Closed-form bounds for a C₂₄H₁₆ hydrocarbon with five hexagons in the Hubbard model

The molecule is C₂₄H₁₆, with the SMILES c1ccc(-c2cccc3ccc4cc5ccccc5cc4c23)cc1. Its 24 carbons, numbered in that order, have one π orbital each, and the 28 bonds are 1–2–…–22, 23–24, 1–24, 4–23, 5–22, 9–22, 12–21 and 14–19. The Hamiltonian is H = −t Σ hᵢⱼ + U Σ nᵢ↑nᵢ↓, where hᵢⱼ = Σσ (c†ᵢσ cⱼσ + h.c.) hops along a bond. Here t = 1 and U = 4, so energies are in units of t.

We bracket E₀, the lowest energy of this finite lattice model with 24 π electrons, from the bond graph and its spectrum. Working figures are rounded, while bounds come from interval arithmetic.

Bounds are rounded outwards (lower ones down, upper ones up), and working figures to the nearest. Gaps and percentages come from the printed bounds.

The graph is bipartite, with the 12 atoms 1, 3, 5, 7, 9, 11, 13, 15, 17, 19, 21 and 23 on one sublattice and 12 on the other, so by Lieb's theorem the ground state has spin 0. Its adjacency matrix A has no zero eigenvalues, and the eigenvalues are ±x, where y = x² solves y¹² − 28y¹¹ + 338y¹⁰ − … + 196 = 0. So x = 2.5236, 2.2627, 2.0453, 1.7518, 1.5181, 1.3566, 1.2509, 1 (three times), 0.5872 and 0.4523. Dropping the repulsion gives E₀ ≥ −2Σx ≥ −33.498.

Langer and Mattis's bound splits H − 24 by spin, into two copies of Tσ + Σsᵢ(nᵢσ − ½), where Tσ is one spin's hopping and sᵢ = 2nᵢ,−σ − 1 = ±1 is conserved. With s the diagonal matrix of those signs, each is at least −½tr√(A² + 1 − (As + sA)). Changing sign on one sublattice reverses only the last term, so by concavity it can be dropped:
E₀ ≥ 24 − tr√(A² + 1) ≈ 24 − 2(2.7145 + 2.4738 + 2.2767 + 2.0171 + 1.8179 + 1.6853 + 1.6015 + 3×1.4142 + 1.1597 + 1.0975) = −18.1732, and the certified bound is E₀ ≥ −18.174.

Counting closed walks avoids the eigenvalues. From tr A² = 56, Jensen's inequality gives E₀ ≥ 24 − 24√(7/3 + 1) ≥ −19.818. The graph has 28 bonds, 40 two-bond paths, 58 three-bond paths, eight three-armed stars and five 6-cycles, so tr A⁴ = 2×28 + 4×40 = 216 and tr A⁶ = 2×28 + 12×40 + 6×58 + 12×8 + 12×5 = 1040. The Gauss rule with these moments of y = x² has nodes at the roots of 32y² − 201y + 181, 1.0895 and 5.1918, with weights 16.7229 and 7.2771. It can only overestimate √(y + 1), whose fourth derivative is negative, so E₀ ≥ −18.281, which recovers 93% of the 1.644 that Jensen lost.

For upper bounds, let the two spins fill the negative levels of −A with opposite staggered potentials ±Δ. At Δ = 1.5, with ω = √(x² + Δ²), each eigenvalue ±x contributes −x²/ω to the hopping energy and Δ/ω to the total staggered moment.

x | eigenvalues | ω | x²/ω | Δ/ω
2.5236 | 2 | 2.936 | 2.169 | 0.511
2.2627 | 2 | 2.715 | 1.886 | 0.552
2.0453 | 2 | 2.536 | 1.650 | 0.591
1.7518 | 2 | 2.306 | 1.331 | 0.650
1.5181 | 2 | 2.134 | 1.080 | 0.703
1.3566 | 2 | 2.022 | 0.910 | 0.742
1.2509 | 2 | 1.953 | 0.801 | 0.768
1.0000 | 6 | 1.803 | 0.555 | 0.832
0.5872 | 2 | 1.611 | 0.214 | 0.931
0.4523 | 2 | 1.567 | 0.131 | 0.957

The hopping energy is −23.674, and the moment per atom is m = 0.7418. Each atom's double occupancy is (1 − mᵢ²)/4, and uneven moments only lower the total, so this spin-density wave's repulsion is at most 24(1 − m²) ≈ 10.794, and E₀ ≤ −12.879. A self-consistent unrestricted determinant reaches −12.913, with |n↑ − n↓| = 0.78 (13), 0.77 (6, 8, 10, 11, 15, 18, 20), 0.76 (1, 2, 3, 7, 16, 17, 23, 24), 0.68 (4, 5, 21, 22) and 0.67 (9, 12, 14, 19) on the atoms in brackets.

A product of singlets puts the six-electron ground state on the hexagons {1, 2, 3, 4, 23, 24}, {5, 6, 7, 8, 9, 22} and {12, 13, 14, 19, 20, 21} (at most −3.6687 each) and the two-electron one on 10–11, 15–16 and 17–18 (2 − √8 = −0.8284 each). The other seven bonds average to zero, so E₀ ≤ −13.491.

With the product of singlets, −18.174 ≤ E₀ ≤ −13.491, a gap of 35% of that state's binding energy from separate atoms. Redoing the closed-form constructions at other U, with Δ retuned (to 0, the free determinant, for U ≤ 2), gives:

U | E₀ ≥ | ≤ spin-density wave | ≤ product of singlets | gap to the best of these
0.5 | −30.669 | −30.497 | −27.122 | 0.56%
1 | −28.168 | −27.497 | −24.487 | 2.4%
2 | −24.017 | −21.497 | −19.936 | 12%
8 | −11.779 | −6.841 | −7.560 | 56%
16 | −6.631 | −3.479 | −3.919 | 69%